Intermediate Hamiltonians for the arctan-regularized Coulomb potential in two dimensions

In the continuum in two dimensions, H = −½∇² + V(r) in atomic units, with V(r) = −arctan(0.25r)/r. Bound the lowest level E with m = 0 and with |m| = 1, by splitting off a solvable Coulomb Hamiltonian H₀ and projecting the rest on N functions. Errors, in brackets, are relative to the binding energy.

Bounds are rounded outwards (lower ones down, upper ones up), and the Sturmians' κ and Z in the safe direction. Errors come from the printed numbers.

Write H = H₀ + W with W > 0. By Cauchy–Schwarz, W ≥ Σ|i⟩(B⁻¹)ᵢⱼ⟨j| for any N functions, where Bᵢⱼ = ⟨i|1/W|j⟩. Bazley takes H₀'s lowest eigenstates, so the levels are bounded below by those of an N×N matrix, but capped at the first level of H₀ that is left out. Ritz's upper bound uses ⟨i|W|j⟩ in place of B⁻¹. Integrals and eigenvalues are enclosed in interval arithmetic, and errors are measured from the middle of a validated node count's interval. The tables give that matrix's lowest eigenvalue, the cap, and the resulting bounds.

For m = 0, −0.17434072 < E < −0.17434071, and the next level is between −0.09331 and −0.09330. The base potential −1.6/r leaves W = 1.6/r − arctan(0.25r)/r. H₀'s levels begin −5.12, −128/225 and −0.2048, and its first two reduced radial functions are √r e^(−16r/5) and (1 − 32r/15)√r e^(−16r/15). In the first, ⟨1/W⟩ ≈ 0.2110217, whose inverse 4.73885 replaces ⟨W⟩ ≈ 9.99075. For N = 2, with normalized functions, B ≈ [[0.2110217, −0.08039712], [−0.08039712, 2.162074]] and B⁻¹ ≈ [[4.80695, 0.178747], [0.178747, 0.469166]].
N | matrix's lowest | cap | lower | Ritz | lower, next level
1 | −0.3812 | −128/225 | −0.569 (226%) | 4.88 (2900%) | −0.569 (510%)
2 | −0.4145 | −0.2048 | −0.415 (138%) | −0.097 (44%) | −0.205 (120%)
3 | −0.4144 | −128/1225 | −0.415 (138%) | −0.164 (5.9%) | −0.1298 (39%)
4 | −0.4143 | −128/2025 | −0.415 (138%) | −0.164 (5.9%) | −0.1283 (38%)
6 | −0.4142 | −128/4225 | −0.415 (138%) | −0.164 (5.9%) | −0.1280 (37%)
The cap sets the lower bound on E at N = 1.

Bound Coulomb states are not complete, but the Sturmians Sₙ, which are √r e^(−κr) times Laguerre polynomials orthonormal in the weight 1/r, are. With a base −Z/r, they make H₀ + ½κ² diagonal, with entries κ(n + 0.5) − Z for n = 0, 1, …. Projecting W on Sₙ/r then proves E ≥ −½κ² if that diagonal plus B⁻¹ is positive, and no omitted entry is negative. Any Z ≥ 1.6 keeps W positive, and Z is taken about as large as the omitted entries allow. The Ritz column uses its own κ, at which −½κ² is its result. For N = 1, κ = 1.067 and Z = 1.6 give the entries −1.0665 and 0.0005, and B⁻¹ ≈ 1.47625 lifts the first to 0.41. For N = 2, κ = 0.64 and Z = 1.6 give the entries −1.28, −0.64 and 0. Then B ≈ [[0.718994, −0.109592], [−0.109592, 0.964187]], and the sum [[0.135353, 0.160873], [0.160873, 0.415428]] has determinant 0.030.
N | κ | Z | lower | Sturmian Ritz | time
1 | 1.067 | 1.6 | −0.570 (227%) | −0.113 (35%) | 40 ms
2 | 0.64 | 1.6 | −0.205 (18%) | −0.1682 (3.5%) | 0.1 s
3 | 0.5904954 | 2.06 | −0.1743425 (0.0010%) | −0.174297 (0.025%) | 0.2 s
From below, two Sturmians beat the best result with six bound states.

For |m| = 1, −0.120509823 < E < −0.120509822, and the next level is between −0.070500 and −0.070499. With the base −1.6/r, H₀'s levels begin −128/225, −0.2048 and −128/1225, and its first two reduced radial functions are r^(3/2) e^(−16r/15) and (1 − 32r/75)r^(3/2) e^(−16r/25). In the first, ⟨1/W⟩ ≈ 1.77211, whose inverse 0.564299 replaces ⟨W⟩ ≈ 0.905620. For N = 2, with normalized functions, B ≈ [[1.77211, −1.08172], [−1.08172, 9.73197]] and B⁻¹ ≈ [[0.605372, 0.0672879], [0.0672879, 0.110233]].
N | matrix's lowest | cap | lower | Ritz | lower, next level
1 | −0.0046 | −0.2048 | −0.205 (70%) | 0.337 (380%) | −0.205 (191%)
2 | −0.12296 | −128/1225 | −0.1230 (2.1%) | −0.1143 (5.2%) | −0.1045 (48%)
3 | −0.12156 | −128/2025 | −0.1216 (0.90%) | −0.11994 (0.47%) | −0.0733 (4.0%)
4 | −0.121302 | −128/3025 | −0.12131 (0.66%) | −0.12016 (0.29%) | −0.0719 (2.0%)
6 | −0.121150 | −128/5625 | −0.12115 (0.53%) | −0.12024 (0.22%) | −0.07137 (1.2%)
The cap sets the lower bound on E at N = 1.

The deeper base −3.6/r, tuned for N = 6, has the levels −2.88, −1.0368 and −648/1225. In its lowest state, ⟨1/W⟩ ≈ 0.249120, whose inverse 4.01413 replaces ⟨W⟩ ≈ 5.51425. For N = 2, with normalized functions, B ≈ [[0.2491198, −0.1016315], [−0.1016315, 0.8382467]] and B⁻¹ ≈ [[4.22301, 0.512011], [0.512011, 1.25504]].
N | matrix's lowest | cap | lower | Ritz | lower, next level
1 | 1.134 | −1.0368 | −1.037 (761%) | 2.64 (2290%) | −1.037 (1370%)
2 | 0.0201 | −648/1225 | −0.529 (339%) | 0.093 (177%) | −0.529 (650%)
3 | −0.1063 | −0.32 | −0.320 (166%) | −0.097 (20%) | −0.320 (354%)
4 | −0.120145 | −648/3025 | −0.215 (78%) | −0.11963 (0.73%) | −0.215 (205%)
6 | −0.1205466 | −0.1152 | −0.120547 (0.031%) | −0.120475 (0.029%) | −0.1152 (63%)
The cap sets the lower bound on E at N = 1, 2, 3 and 4.

With Sturmians, the entries are κ(n + 1.5) − Z. For N = 1, κ = 0.64 and Z = 1.6 give the entries −0.64 and 0, and B⁻¹ ≈ 1.05132 lifts the first to 0.41. For N = 2, κ = 0.490979 and Z = 1.71 give the entries −0.9735315, −0.4825525 and 0.0084265. Then B ≈ [[0.9545947, −0.2449353], [−0.2449353, 1.245844]], and the sum [[0.129686, 0.216895], [0.216895, 0.362758]] has determinant 1.2×10⁻⁶.
N | κ | Z | lower | Sturmian Ritz | time
1 | 0.64 | 1.6 | −0.205 (70%) | −0.094 (22%) | 70 ms
2 | 0.490979 | 1.71 | −0.120531 (0.018%) | −0.1190 (1.3%) | 0.2 s
3 | 0.49093772 | 2.2 | −0.120509923 (0.000083%) | −0.1205036 (0.0052%) | 0.4 s
From below, two Sturmians beat the best result with six bound states.